The bottom of a frustrated band on an infinite decorated chain of four sites per cell

The operator cᵢ† puts a particle on site i. H is the sum of h over all shifts of the site numbers by multiples of 4. Enclose the lowest one-particle energy E₀ for
  (a) h = (c₁†c₂ + 2c₁†c₃ + 2c₁†c₄ + c₁†c₆ + 2c₂†c₃ + 2c₃†c₇ − c₃†c₈ − c₄†c₆ + h.c.) + 2c₁†c₁ + c₃†c₃ + c₄†c₄
  (b) h = (c₁†c₂ − c₁†c₃ + c₁†c₄ − c₁†c₆ − c₂†c₃ − c₃†c₇ − c₃†c₈ − c₄†c₆ + h.c.) + c₄†c₄
  (c) h = (−c₁†c₂ − c₁†c₃ − c₁†c₄ + c₁†c₆ − c₂†c₃ − c₃†c₇ − c₃†c₈ − c₄†c₆ + h.c.) + 2c₄†c₄
  (d) h = (c₁†c₂ − 2c₁†c₃ − 2c₁†c₄ − 2c₁†c₆ − 2c₂†c₃ + c₃†c₇ + c₃†c₈ − 2c₄†c₆ + h.c.) + c₁†c₁ + c₂†c₂ + c₃†c₃ + 2c₄†c₄

Bounds, including intermediate ones, are rounded outwards (lower ones down, upper ones up). Percentages come from the rounded numbers as printed.

(a) For amplitudes that gain a phase z = exp(ik) per cell, H becomes
  [2, 1 + z, 2, 2]
  [1 + z⁻¹, 0, 2, −z⁻¹]
  [2, 2, 1 + 2z + 2z⁻¹, −z]
  [2, −z, −z⁻¹, 1]
Making every hopping negative can only lower E₀, as replacing ψ by |ψ| shows. The least ratio Hψ/ψ of any positive ψ is then a lower bound (Barta). With all hoppings negative and z = 1, (5, 6, 9, 4) goes to (−28, −32, −53, −21), so E₀ ≥ −53/9 ≥ −5.89.

With the true signs, and x = cos k in [−1, 1], the leading minors of H + 4.6 are
  6.6
  −2x + 28.36 ≥ 26.36, least at x = 1
  −8x² + 110.24x + 122.016 ≥ 3.776, least at x = −1
  464.144x + 482.1296 ≥ 17.9856, least at x = −1
The last is never negative and the others are positive, so by Sylvester's criterion E₀ ≥ −4.6. But det(H + 4.5) = 433x + 432.3125 is −0.6875 at x = −1, so a level lies below −4.5.

Hence −4.6 ≤ E₀ ≤ −4.5, a gap of 1.8% of the upper bound's depth below the spectrum's mean (at 1). Numerically (uncertified) E₀ ≈ −4.5039, so the lower bound has 96% of the slack.

(b) Now H(z) is
  [0, 1 − z, −1, 1]
  [1 − z⁻¹, 0, −1, −z⁻¹]
  [−1, −1, −z − z⁻¹, −z]
  [1, −z, −z⁻¹, 1]
With all hoppings negative and z = 1, (3, 3, 4, 2) goes to (−12, −12, −16, −8), so E₀ ≥ −4.

With the true signs, the leading minors of H + 3 are
  3
  2x + 7 ≥ 5, least at x = −1
  −4x² − 10x + 17 ≥ 3, least at x = 1
  −16x² − 36x + 53 ≥ 1, least at x = 1
So E₀ ≥ −3. But det(H + 2.9) = −15.2x² − 31.578x + 44.0471 is −2.7309 at x = 1, so a level lies below −2.9.

Hence −3 ≤ E₀ ≤ −2.9, a gap of 3.2% of the upper bound's depth below the spectrum's mean (at 1/4). Numerically E₀ ≈ −2.9750, so the upper bound has 75% of the slack.

(c) Now H(z) is
  [0, −1 + z, −1, −1]
  [−1 + z⁻¹, 0, −1, −z⁻¹]
  [−1, −1, −z − z⁻¹, −z]
  [−1, −z, −z⁻¹, 2]
With all hoppings negative and z = 1, (3, 3, 4, 2) goes to (−12, −12, −16, −6), so E₀ ≥ −4.

With the true signs, the leading minors of H + 3.3 are
  3.3
  2x + 8.89 ≥ 6.89, least at x = −1
  −4x² − 9.18x + 20.737 ≥ 7.557, least at x = 1
  −30.4x² − 56.654x + 94.4361 ≥ 7.3821, least at x = 1
So E₀ ≥ −3.3. But det(H + 3.2) = −29.6x² − 50.016x + 79.5136 is −0.1024 at x = 1, so a level lies below −3.2.

Hence −3.3 ≤ E₀ ≤ −3.2, a gap of 2.7% of the upper bound's depth below the spectrum's mean (at 1/2). Numerically E₀ ≈ −3.2015, so the lower bound has 99% of the slack.

(d) Now H(z) is
  [1, 1 − 2z, −2, −2]
  [1 − 2z⁻¹, 1, −2, −2z⁻¹]
  [−2, −2, 1 + z + z⁻¹, z]
  [−2, −2z, z⁻¹, 2]
With all hoppings negative and z = 1, (3, 3, 3, 2) goes to (−16, −16, −17, −11), so E₀ ≥ −17/3 ≥ −5.67.

With the true signs, the leading minors of H + 3.9 are
  4.9
  4x + 19.01 ≥ 15.01, least at x = −1
  8x² + 41.62x + 61.949 ≥ 28.329, least at x = −1
  157.6x² + 185.558x + 60.8091 ≥ 6.1901, least at x ≈ −0.589
So E₀ ≥ −3.9. But det(H + 3.8) = 155.2x² + 167.824x + 32.3536 is −12.7584 at x = −0.5, so a level lies below −3.8.

Hence −3.9 ≤ E₀ ≤ −3.8, a gap of 2.0% of the upper bound's depth below the spectrum's mean (at 5/4). Numerically E₀ ≈ −3.8686, so the upper bound has 69% of the slack.